Choosing moments to bound the energy of a C₁₀H₁₀ hydrocarbon with one heptagon in the Pariser–Parr–Pople model

The molecule is C₁₀H₁₀, with the SMILES C=C1C=CC=CC(=C)C1=C. Its 10 carbons, numbered in that order, have one π orbital each, and the 10 bonds are 1–2–…–8, 9–10, 2–9 and 7–9. The Hamiltonian is H = −t Σ hᵢⱼ + U Σ nᵢ↑nᵢ↓ + Σ Vᵢⱼ(nᵢ − 1)(nⱼ − 1), where hᵢⱼ = Σσ (c†ᵢσ cⱼσ + h.c.) hops along a bond. Here t = 2.4 eV and U = 11.26 eV. The geometry is idealized as flat, with bonds of 1.4 Å, regular rings and radial bonds from the rings. The last sum has each pair of atoms once. At r Å apart, Vᵢⱼ is Ohno's form U/√(1 + (Ur/14.4)²) rounded to 0.01 eV, which at the shortest distances gives 7.59 eV at 1.40 Å, 5.35 eV at 2.37 Å and 5.09 eV at 2.523 Å.

E₀ is the lowest energy of this finite lattice model with 10 π electrons. Which of 10 families of constraints raise a lower bound on it most cheaply?

Bounds are rounded outwards (lower ones down, upper ones up), and in the table of candidates, shares between 1.5% and 2% are rounded down. Unless stated otherwise, gaps and percentages come from the printed numbers.

The Hückel levels are −5.393, −3.677, −3.555, −1.332, −0.834, 0.747, 1.925, 2.400, 4.511 and 5.208 eV, so 10 free electrons close a shell below a gap of 1.581 eV, at a total of −29.58 eV. With the interaction, the best determinant found, which breaks spin symmetry with |n↑ − n↓| up to 0.42, gives E₀ ≤ −19.273 eV, and a Lanczos vector of spin 0 over 63,504 determinants gives E₀ ≤ −20.946 eV. Their difference, 1.673 eV, serves as the correlation energy.

A ground state makes the matrix ⟨A†B⟩ positive semidefinite for A, B in any list of operators, and has ⟨A†(Σnᵢ − 10)⟩ = 0, so the least ⟨H⟩ under these conditions is a lower bound. The first list has 1, cᵢσ, nᵢ, nᵢ↑nᵢ↓, cᵢ↑cᵢ↓, the spins Sᵢ and their adjoints. Averaging over spin rotations and the symmetry (1↔8, 2↔7, 3↔6, 4↔5) leaves 183 unknown moments, and the bound is −29.575 eV. No state has the optimal moments found. They make atom 9 empty, single and double with probabilities p₀ = 0.000, p₁ = 1.000 and p₂ = 0.000, for which Cauchy–Schwarz limits √(⟨h₂₉⟩² + ⟨h₇₉⟩² + ⟨h₉,₁₀⟩²) to √(8p₁)(√p₀ + √p₂) = 0.00, yet they have √(0.744² + 0.744² + 1.689²) = 1.99.

At atom 2 the equations of motion are
  [c₂↑, H] = −2.4c₁↑ − 2.4c₃↑ − 2.4c₉↑ + 11.26n₂↓c₂↑ + φc₂↑,
  [n₂↓c₂↑, H] = 11.26n₂↓c₂↑ + φn₂↓c₂↑ − 2.4(n₂↓c₁↑ − S⁻₂c₁↓ + c†₁↓c₂↑c₂↓) − 2.4(n₂↓c₃↑ − S⁻₂c₃↓ + c†₃↓c₂↑c₂↓) − 2.4(n₂↓c₉↑ − S⁻₂c₉↓ + c†₉↓c₂↑c₂↓),
where φ = 7.59(n₁ − 1) + 7.59(n₃ − 1) + 7.59(n₉ − 1) + 5.35(n₁₀ − 1) + … is the potential of the other atoms.
They suggest some of these 10 candidates, each taken together with adjoints, spin-rotated images and i ↔ j:
- Hubbard operators: nᵢ↓cᵢ↑ on the 10 atoms
- bond hops: c†ᵢσ cⱼσ′ on the 10 bonds
- bond pairs: cᵢσ cⱼσ′ on the 10 bonds
- spin-dressed electrons: Sᶻᵢcⱼ↑ + S⁻ᵢcⱼ↓ on the 10 bonds
- pair-dressed holes: c†ⱼ↓cᵢ↑cᵢ↓ on the 10 bonds
- exchange operators: Sᵢ·Sⱼ on the 10 bonds
- spin twists: Sᵢ×Sⱼ on the 10 bonds
- distant pair dressings: c†ₖ↓cᵢ↑cᵢ↓ on the 13 pairs i, k two bonds apart
- distant hops: c†ᵢσ cₖσ′ on the 13 pairs i, k two bonds apart
- three-site density matrices: ρ ⪰ 0 on the 13 connected triples

Each round tries every candidate left. The table gives the share of the remaining gap that it closes, and in brackets the moments that it adds. Of those that close at least 2% and a third of the round's largest share, the best per added moment is kept. A row ends when its family is kept. We stop after six rounds. Figures for sets whose bounds aren't printed use unrounded values.

candidate | round 1 | round 2 | round 3 | round 4 | round 5 | round 6
Hubbard operators | 56% (71)
bond hops | 79% (225) | 59% (214)
bond pairs | 31% (101) | 0% (90) | 8% (76) | 8% (47)
spin-dressed electrons | 0% (185) | 9% (248) | 18% (228) | 15% (191) | 20% (191)
pair-dressed holes | 32% (173) | 1.7% (242) | 12% (228) | 4% (193) | 1% (193) | 6% (334)
exchange operators | 0% (107) | 0% (107) | 1% (153) | 0.1% (219) | <0.1% (219) | 1% (193)
spin twists | 0% (24) | 0% (24) | 1% (68) | 3% (133) | 5% (133) | 4% (107)
distant pair dressings | <0.1% (259) | 9% (350) | 4% (350) | 5% (291) | 1% (276) | 6% (462)
distant hops | 0.1% (317) | 0.2% (304) | 48% (465)
three-site density matrices | 53% (487) | 29% (450) | 20% (390) | 6% (370) | 1.9% (370) | 4% (324)

round | added | moments | largest block | seconds for the kept set | E₀ ≥ | gap/correlation energy
1 | Hubbard operators | 254 | 12 | 0.1 | −24.763 | 228%
2 | bond hops | 468 | 23 | 0.5 | −22.509 | 93%
3 | distant hops | 933 | 36 | 2.1 | −21.757 | 48%
4 | bond pairs | 980 | 36 | 2.2 | −21.690 | 44%
5 | spin-dressed electrons | 1171 | 36 | 2.5 | −21.538 | 35%
6 | spin twists | 1278 | 36 | 3.3 | −21.515 | 34%

The distant hops work together with the bond hops: they raise the bound by 0.007 eV in round 2, but by 0.752 eV in round 3. Once the Hubbard operators are in, the gain from three-site density matrices falls from 4.599 eV to 1.121 eV. Leaving one family out of the final set multiplies its gap by 1.13 (Hubbard operators), 5.5 (bond hops), 1.67 (distant hops), 1.18 (bond pairs), 1.24 (spin-dressed electrons) and 1.04 (spin twists).

Here are some uncertified moments of the optima found, beside the symmetry-averaged trial state's. Some spin correlations are left out.

moment | round 1 | round 2 | round 6 | trial state
⟨n₁⟩ | 1.001 | 1.000 | 1.003 | 1.007
⟨n₂⟩ | 0.997 | 1.002 | 1.000 | 1.000
⟨n₃⟩ | 0.994 | 0.994 | 0.995 | 0.994
⟨n₄⟩ | 0.999 | 1.000 | 0.998 | 0.999
⟨n₉⟩ | 1.000 | 1.003 | 1.001 | 0.997
⟨n₁↑n₁↓⟩ | 0.109 | 0.120 | 0.135 | 0.153
⟨n₂↑n₂↓⟩ | 0.214 | 0.198 | 0.195 | 0.197
⟨n₃↑n₃↓⟩ | 0.171 | 0.165 | 0.170 | 0.175
⟨n₄↑n₄↓⟩ | 0.194 | 0.177 | 0.176 | 0.183
⟨n₉↑n₉↓⟩ | 0.216 | 0.195 | 0.196 | 0.194
⟨h₁₂⟩ | 1.402 | 1.429 | 1.461 | 1.569
⟨h₂₃⟩ | 1.018 | 0.970 | 0.871 | 0.776
⟨h₂₉⟩ | 0.791 | 0.823 | 0.765 | 0.667
⟨h₃₄⟩ | 1.364 | 1.390 | 1.465 | 1.531
⟨h₄₅⟩ | 1.168 | 1.083 | 0.968 | 0.882
⟨S₁·S₂⟩ | – | – | −0.342 | −0.370
⟨S₂·S₃⟩ | – | – | −0.126 | −0.096
⟨S₂·S₉⟩ | – | – | −0.085 | −0.066
⟨S₃·S₄⟩ | – | – | −0.337 | −0.350

The mean occupations per one-electron orbital, each rounded on its own, are:

level | round 1 | round 2 | round 6 | trial state
−5.393 | 1.997 | 1.992 | 1.978 | 1.971
−3.677 | 1.989 | 1.984 | 1.958 | 1.951
−3.555 | 1.992 | 1.983 | 1.954 | 1.947
−1.332 | 1.864 | 1.837 | 1.833 | 1.869
−0.834 | 1.672 | 1.731 | 1.785 | 1.800
0.747 | 0.398 | 0.320 | 0.250 | 0.205
1.925 | 0.049 | 0.082 | 0.099 | 0.089
2.400 | 0.031 | 0.053 | 0.091 | 0.102
4.511 | 0.006 | 0.010 | 0.030 | 0.032
5.208 | 0.003 | 0.008 | 0.023 | 0.033

With the multipliers checked in interval arithmetic, the families kept give −21.515 ≤ E₀ ≤ −20.946 eV. For the plain Hubbard model on the same graph, in units of t, here is the bracket with the first list and Hubbard operators, and the share of it that one more family closes.

model | Hubbard, U = 1t | Hubbard, U = 2t | Hubbard, U = 4t
E₀ ≤ | −10.043 | −8.190 | −5.624
E₀ ≥ | −10.202 | −8.656 | −6.540
bond hops | 0% | 0% | 1%
bond pairs | 0% | 0% | 0%
spin-dressed electrons | 55% | 56% | 56%
pair-dressed holes | 12% | 9% | 7%
exchange operators | 0% | 0% | 0%
spin twists | 0% | 0% | 0%
distant pair dressings | 11% | 6% | 2%
distant hops | 0% | 0% | 0%
three-site density matrices | 5% | 8% | 16%